An electron in an island with two mirror planes and 11 facets

In nm, the crystal is cut out by z ≥ 0, x ≤ 3, y ≤ 4, x + y ≤ 5 and y + z ≤ 6, with their images under sign changes of x and y. Bound the lowest eigenvalue λ of the continuum −∇² with hard walls, and the confinement energy 38.1λ/m meV for an effective mass of m = 0.13 electron masses.

Bounds are rounded outwards (lower ones down, upper ones up). Gaps, percentages and energies in meV come from the printed bounds.

facet | copies | corners | area | distance from (0, 0, 5/2) | copies×area/distance
z = 0 | 1 | (−3, −2, 0), (−1, −4, 0), (1, −4, 0), (3, −2, 0), (3, 2, 0), (1, 4, 0), (−1, 4, 0), (−3, 2, 0) | 40 | 5/2 | 16
x = 3 | 2 | (3, −2, 0), (3, 2, 0), (3, 2, 4), (3, 0, 6), (3, −2, 4) | 20 | 3 | 40/3
y = 4 | 2 | (−1, 4, 0), (−1, 4, 2), (1, 4, 2), (1, 4, 0) | 4 | 4 | 2
x + y = 5 | 4 | (3, 2, 0), (1, 4, 0), (1, 4, 2), (3, 2, 4) | 6√2 | 5√2/2 | 48/5
y + z = 6 | 2 | (−1, 4, 2), (−3, 2, 4), (−3, 0, 6), (3, 0, 6), (3, 2, 4), (1, 4, 2) | 20√2 | 7√2/4 | 160/7

The volume is 100/3 + 40 + 32/3 + 40 + 140/3 = 512/3, and a ball of that volume has a lower level (Faber–Krahn), so λ ≥ 0.8335. A trial state that is constant on scaled copies of the surface gives λ ≤ π²Σ(area/distance)/(3×volume) ≈ π²×63.790/(3×170.67), at most 1.230.

The section at height z has the area S = 40 for 0 ≤ z ≤ 2, 40 + 4z − 2z² for 2 ≤ z ≤ 4 and 72 − 12z for 4 ≤ z ≤ 6. By Faber–Krahn in the plane it costs at least V = (2.4048255…)²π/S, so the lowest level of −f″ + Vf is a lower bound. With each slab's least V, integrate −f″ + Vf = 0.84f downwards from f(6) = 0:

down to z | largest S | V ≥ | −f′/f
5.6 | 4.800 | 3.78 | 2.88
5.2 | 9.600 | 1.89 | 1.57
4.8 | 14.40 | 1.26 | 1.07
4.4 | 19.20 | 0.946 | 0.782
4 | 24.00 | 0.757 | 0.570
3.6 | 28.48 | 0.637 | 0.396
3.2 | 32.32 | 0.562 | 0.244
2.8 | 35.52 | 0.511 | 0.100
2.4 | 38.08 | 0.477 | −0.046
2 | 40.00 | 0.454 | −0.208
1.6 | 40.00 | 0.454 | −0.399
1.2 | 40.00 | 0.454 | −0.665
0.8 | 40.00 | 0.454 | −1.13
0.4 | 40.00 | 0.454 | −2.39
0 | 40.00 | 0.454 | −109

With no node, λ ≥ 0.84. Among states even under x → −x and y → −y, Liu's Crouzeix–Raviart bound (10643 faces) puts the first two levels above 0.900 and 1.79. Given the second, Lehmann–Goerisch turns each Ritz upper bound into a lower one, here with polynomials on 69 tetrahedra:

degree | functions | lower | upper | gap/upper | time
2 | 84 | 0.950 | 1.008 | 5.8% | 20 ms
3 | 291 | 0.9799 | 0.9812 | 0.13% | 40 ms
4 | 700 | 0.98056 | 0.98070 | 0.014% | 0.1 s
6 | 2400 | 0.980630 | 0.980642 | 0.0012% | 0.5 s

With 0.980630 ≤ λ ≤ 0.980642, the energy is 287.400 to 287.404 meV, of which Faber–Krahn proves 85% and the slices 86%. The lowest level that is odd under x → −x lies in [1.8315, 1.8334], by the same method, so it is 249.36 to 249.93 meV higher. The lowest level that is odd under y → −y lies in [1.7696, 1.7708], by the same method, so it is 231.22 to 231.59 meV higher.